Temple's bound for H₆⁵⁺ as a piece of the face-centred cubic lattice

Nuclei 1–6, each of charge 1, are fixed at (0,0,1), (0,1,0), (0,2,1), (1,0,0), (1,1,1) and (2,2,1), in units of 3/√2. An electron in ℝ³, at distances r₁, …, r₆ from them, has H = −½Δ − 1/r₁ − … − 1/r₆ in atomic units. We enclose its ground energy E from a trial function's mean ⟨H⟩ and variance σ².

Bounds are rounded outwards (lower ones down, upper ones up), and gaps come from the printed numbers. Each basis's ⟨H⟩ and Eckart's numerator are rounded up, and ρ and Eckart's denominator down.

The point group is C₁, and no two sites are equivalent. The distances, which the sums use unrounded, are
site | to 1 | to 2 | to 3 | to 4 | to 5 | to 6 | others' charge/distance, summed | ⟨H⟩ in its 1s orbital
1 | 0 | 3 | 4.24 | 3 | 3 | 6 | 1.40 | −1.89
2 | 3 | 0 | 3 | 3 | 3 | 5.20 | 1.53 | −2.01
3 | 4.24 | 3 | 0 | 5.20 | 3 | 4.24 | 1.33 | −1.82
4 | 3 | 3 | 5.20 | 0 | 3 | 5.20 | 1.38 | −1.87
5 | 3 | 3 | 3 | 3 | 0 | 3 | 1.67 | −2.15
6 | 6 | 5.20 | 4.24 | 5.20 | 3 | 0 | 1.12 | −1.62

If ρ is at most the next level, then ⟨(H−E)(H−ρ)⟩ ≥ 0, so E ≥ ⟨H⟩ − σ²/(ρ − ⟨H⟩) once ⟨H⟩ < ρ. Birman–Schwinger with N Sturmian shells on each of the 6 sites and a bounded tail certifies these floors under the first three levels:
N | lowest | second | third | time
2 | −3.58 | −3.56 | −3.56 | 70 ms
4 | −2.41 | −2.18 | −2.15 | 0.1 s
6 | −2.32 | −2.01 | −1.96 | 0.7 s
8 | −2.298 | −1.974 | −1.922 | 5.5 s
So take ρ = −1.98.

As a first trial function u, add up
3e^(−0.8r₁²);
e^(−0.1r₂²) + 5e^(−0.8r₂²);
2e^(−0.8r₃²);
3e^(−0.8r₄²);
3e^(−0.1r₅²) + 10e^(−0.8r₅²);
−e^(−0.1r₆²) + e^(−0.8r₆²).
With T = −½Δ and V = T − H, normalized u has ⟨T⟩ = 0.387, ⟨V⟩ = 2.551, ‖Tu‖² = 0.573, 2⟨Tu,Vu⟩ = 2.778 and ⟨V²⟩ = 7.317. So ⟨H⟩ is in [−2.165, −2.164] and σ² = ‖Hu‖² − ⟨H⟩² ≈ 0.573 − 2.778 + 7.317 − 4.684, from unrounded integrals, is at most 0.428, which gives E ≥ −2.165 − 0.428/0.184 ≥ −4.50.

Now give each site Gaussians with exponents 0.02×2.5ʲ, j = 0–31 for s, 1–10 for p, 1–6 for d and 2–4 for f; the interval integrals take 43 s. Temple uses the Ritz vector, and Lehmann's bound is Temple's maximized over the basis, which grows in j or in angular momentum, whichever gives the smaller σ². The split is the percentage of σ² within 0.12 of a site, from 0.12 to 1.2, and beyond 1.2 (uncertified).
basis | size | ⟨H⟩ | σ² ≤ | split | Temple | Lehmann | its gap/(−E)
s, j≤3 | 24 | −2.197 | 0.332 | 31/51/18 | −3.73 | −3.62 | 62%
s, j≤6 | 42 | −2.244 | 0.255 | 67/19/14 | −3.21 | −3.06 | 36%
s, j≤10 | 66 | −2.246 | 0.102 | 42/22/36 | −2.63 | −2.57 | 14%
sp, j≤10 | 246 | −2.286 | 0.0413 | 88/4/8 | −2.43 | −2.42 | 5.9%
sp, j≤15 | 276 | −2.2866 | 0.00829 | 46/15/39 | −2.314 | −2.312 | 1.1%
spd, j≤15 | 456 | −2.2882 | 0.00422 | 91/3/6 | −2.302 | −2.302 | 0.60%
spd, j≤20 | 486 | −2.28821 | 0.000766 | 52/14/34 | −2.2907 | −2.2904 | 0.096%
spdf, j≤20 | 612 | −2.28828 | 0.000421 | 93/3/4 | −2.2897 | −2.2896 | 0.058%
spdf, j≤25 | 642 | −2.288286 | 7.47×10⁻⁵ | 58/18/24 | −2.28853 | −2.28849 | 0.0089%
spdf, j≤31 | 678 | −2.2882861 | 3.77×10⁻⁵ | 17/35/48 | −2.288409 | −2.288366 | 0.0035%
In the last row Temple's bound is 3.77×10⁻⁵/0.308 ≈ 0.00012 under ⟨H⟩, and beats the Sturmian floor −2.298.

Raising the top exponent from 1.8×10⁶ to 1.8×10⁸ divides σ² by 5.6 and lifts Temple's bound by 0.0012, while the unrounded ⟨H⟩ moves by less than 10⁻⁹. A missing cusp costs variance in proportion to (charge × ψ)² at the site. The best ψ has |ψ| = 0.17 at {1}, |ψ| = 0.26 at {2}, |ψ| = 0.11 at {3}, |ψ| = 0.15 at {4}, |ψ| = 0.40 at {5} and |ψ| = 0.033 at {6}, which, counting every site, predicts shares of 10%, 23%, 4%, 8%, 55% and <1%; within 0.12 of the sites, the row spdf, j≤20 has 10%, 23%, 4%, 8%, 54% and <1%.

Leaving out some of the 678 functions moves the two unrounded bounds as follows:
left out | ⟨H⟩ rises by | Lehmann falls by
j>10 | 7.1×10⁻⁶ | 0.11
exponents up to 0.05 | 1.2×10⁻⁷ | 2.2×10⁻⁶
p | 0.0013 | 0.018
d | 0.00092 | 0.0072
f | 7.2×10⁻⁵ | 0.00080
those on {1} | 0.0044 | 0.0092
those on {2} | 0.010 | 0.014
those on {3} | 0.0022 | 0.0056
those on {4} | 0.0038 | 0.0080
those on {5} | 0.024 | 0.029
those on {6} | 0.00021 | 0.00090

The second level's floor from N = 2, −3.56, is under E itself and can't serve as ρ. With ρ = −2.18 from N = 4, Temple's last gap would be 0.00035 in place of 0.00012. Lehmann's method with two levels under ρ = −1.93 gives E ≥ −2.288355. Its floor for the second level, with the second Ritz value, puts that level in [−1.9580, −1.9568], which is [0.3302, 0.3316] above E. By Eckart's inequality, at most (⟨H⟩ − E)/(ρ − E) ≤ 6.9×10⁻⁵/0.308 ≤ 0.00023 of the last Ritz vector's squared norm lies outside the true state. Altogether −2.288355 ≤ E ≤ −2.2882861.